A wire network of nine cells at flux 1/2 per square

· 1 2 3
4 5 6 ·
7 8 9 ·

Equal digits mark the unit squares of one cell, and thin wires follow the cells' outlines. With f = 1/2 flux quanta per square, bound the lowest eigenvalue λ of (−i d/ds − a)², where a is the vector potential along a wire and junctions are Kirchhoff. In a superconductor, λ sets the Little–Parks shift of Tc.

Bounds are rounded outwards (lower ones down, upper ones up). Percentages come from the printed bounds.

From the picture's lower left corner, the junctions are at A(2, 3), B(3, 3), C(1, 2), D(2, 2), E(3, 2), F(0, 1), G(1, 1), H(2, 1), I(3, 1), J(1, 0), K(2, 0). A ring of length P whose flux is δ from an integer costs at least (2πδ/P)². Share out each wire's kinetic energy among rings:

cells enclosed | wires | P | flux | level | share | share×level ≥
1 | AC AD CD | 4 | 1/2 | π²/16 | 1/2 | 0.308
2 | AB AD BE DE | 4 | 1/2 | π²/16 | 1/2 | 0.308
3 | BE BE′ | 4 | 1/2 | π²/16 | 1/2 | 0.308
4 | CF CG FG | 4 | 1/2 | π²/16 | 1/2 | 0.308
5 | CD CG DH GH | 4 | 1/2 | π²/16 | 1/2 | 0.308
6 | DE DH EI HI | 4 | 1/2 | π²/16 | 1/2 | 0.308
7 | FG FJ GJ | 4 | 1/2 | π²/16 | 1/2 | 0.308
8 | GH GJ HK JK | 4 | 1/2 | π²/16 | 1/2 | 0.308
9 | HI HK IK | 4 | 1/2 | π²/16 | 1/2 | 0.308
1, 2, 3, 4, 5, 6, 7, 8, 9 | AB AC BE′ CF EI FJ IK JK | 14 | 9/2 | π²/196 | 1/2 | 0.025

No wire's shares may exceed 1 in all, and each wire collects share×level from every ring through it. The phase θ is for later.

wire | cells beside it | ℓ | θ = 2πf∫x dy | share used | cost per probability
AB | 2 | 1 | 0 | 1 | 0.308 + 0.025 = 0.333
AC | 1 | 2 | −π | 1 | 0.308 + 0.025 = 0.333
AD | 1, 2 | 1 | −2π | 1 | 0.308 + 0.308 = 0.616
BE | 2, 3 | 1 | −3π | 1 | 0.308 + 0.308 = 0.616
BE′ | 3 | 3 | −4π | 1 | 0.308 + 0.025 = 0.333
CD | 1, 5 | 1 | 0 | 1 | 0.308 + 0.308 = 0.616
CF | 4 | 2 | 0 | 1 | 0.308 + 0.025 = 0.333
CG | 4, 5 | 1 | −π | 1 | 0.308 + 0.308 = 0.616
DE | 2, 6 | 1 | 0 | 1 | 0.308 + 0.308 = 0.616
DH | 5, 6 | 1 | −2π | 1 | 0.308 + 0.308 = 0.616
EI | 6 | 1 | −3π | 1 | 0.308 + 0.025 = 0.333
FG | 4, 7 | 1 | 0 | 1 | 0.308 + 0.308 = 0.616
FJ | 7 | 2 | 0 | 1 | 0.308 + 0.025 = 0.333
GH | 5, 8 | 1 | 0 | 1 | 0.308 + 0.308 = 0.616
GJ | 7, 8 | 1 | −π | 1 | 0.308 + 0.308 = 0.616
HI | 6, 9 | 1 | 0 | 1 | 0.308 + 0.308 = 0.616
HK | 8, 9 | 1 | −2π | 1 | 0.308 + 0.308 = 0.616
IK | 9 | 2 | −3π | 1 | 0.308 + 0.025 = 0.333
JK | 8 | 1 | 0 | 1 | 0.308 + 0.025 = 0.333

The cheapest wire bounds the whole, so λ ≥ 0.333, set by AB, AC, BE′, CF, EI, FJ, IK and JK. From above, London's trial state has constant modulus. If its phase winds (0, 1, 0, 0, 1, 0, 1, 0, 1) times around the cells, its loop currents 2πj obey Kirchhoff's equations, with lengths as resistances and winding − flux as the source:

4j₁ − j₂ − j₅ = −1/2
−j₁ + 4j₂ − j₃ − j₆ = 1 − 1/2
−j₂ + 4j₃ = −1/2
4j₄ − j₅ − j₇ = −1/2
−j₁ − j₄ + 4j₅ − j₆ − j₈ = 1 − 1/2
−j₂ − j₅ + 4j₆ − j₉ = −1/2
−j₄ + 4j₇ − j₈ = 1 − 1/2
−j₅ − j₇ + 4j₈ − j₉ = −1/2
−j₆ − j₈ + 4j₉ = 1 − 1/2

Thus j ≈ (−0.1032, 0.0507, −0.1123, −0.0951, 0.0366, −0.0816, 0.0828, −0.0736, 0.0862), and Σj×(right side) ≈ 0.3611. Times 4π², over the total length 25, this gives λ ≤ 0.5703. The windings (0, 1, 1, 0, 1, 0, 1, 0, 1) give the next-lowest value, 0.6419.

Solving on each wire gives an exact count. The levels below k² number Σ⌊kℓ/π⌋ plus the negative pivots of the Hermitian matrix with diagonal Σ cot kℓ and off-diagonals −Σexp(iθ)/sin kℓ.

Here every kℓ is below π, so only the pivots count.

k | pivots, A to K | count
0.6838 | 2.66, 0.991, 2.10, 3.00, 2.43, 1.11, 3.11, 3.21, 1.16, 1.39, 6.5×10⁻⁵ | 0
0.6839 | 2.66, 0.990, 2.10, 2.99, 2.43, 1.11, 3.11, 3.21, 1.15, 1.39, −0.0025 | 1

The count gives 0.46758 ≤ λ ≤ 0.46772. The rings reach 71% of that upper bound, and London's exceeds it by 22%.

The three methods at this and other fields:

flux f | rings' bound, best shares | λ | London's bound | windings
1/12 | 0.0421 | 0.0698 to 0.0699 | 0.0713 | (0, 0, 0, 0, 0, 0, 0, 0, 0)
1/6 | 0.111 | 0.219 to 0.220 | 0.286 | (0, 0, 0, 0, 0, 0, 0, 0, 0)
1/4 | 0.181 | 0.347 to 0.348 | 0.421 | (0, 0, 0, 0, 1, 0, 0, 0, 0)
1/3 | 0.139 | 0.423 to 0.424 | 0.566 | (0, 1, 0, 0, 1, 0, 0, 0, 0)
5/12 | 0.220 | 0.475 to 0.476 | 0.587 | (0, 1, 0, 0, 1, 0, 1, 0, 1)
1/2 | 0.333 | 0.46758 to 0.46772 | 0.571 | (0, 1, 0, 0, 1, 0, 1, 0, 1)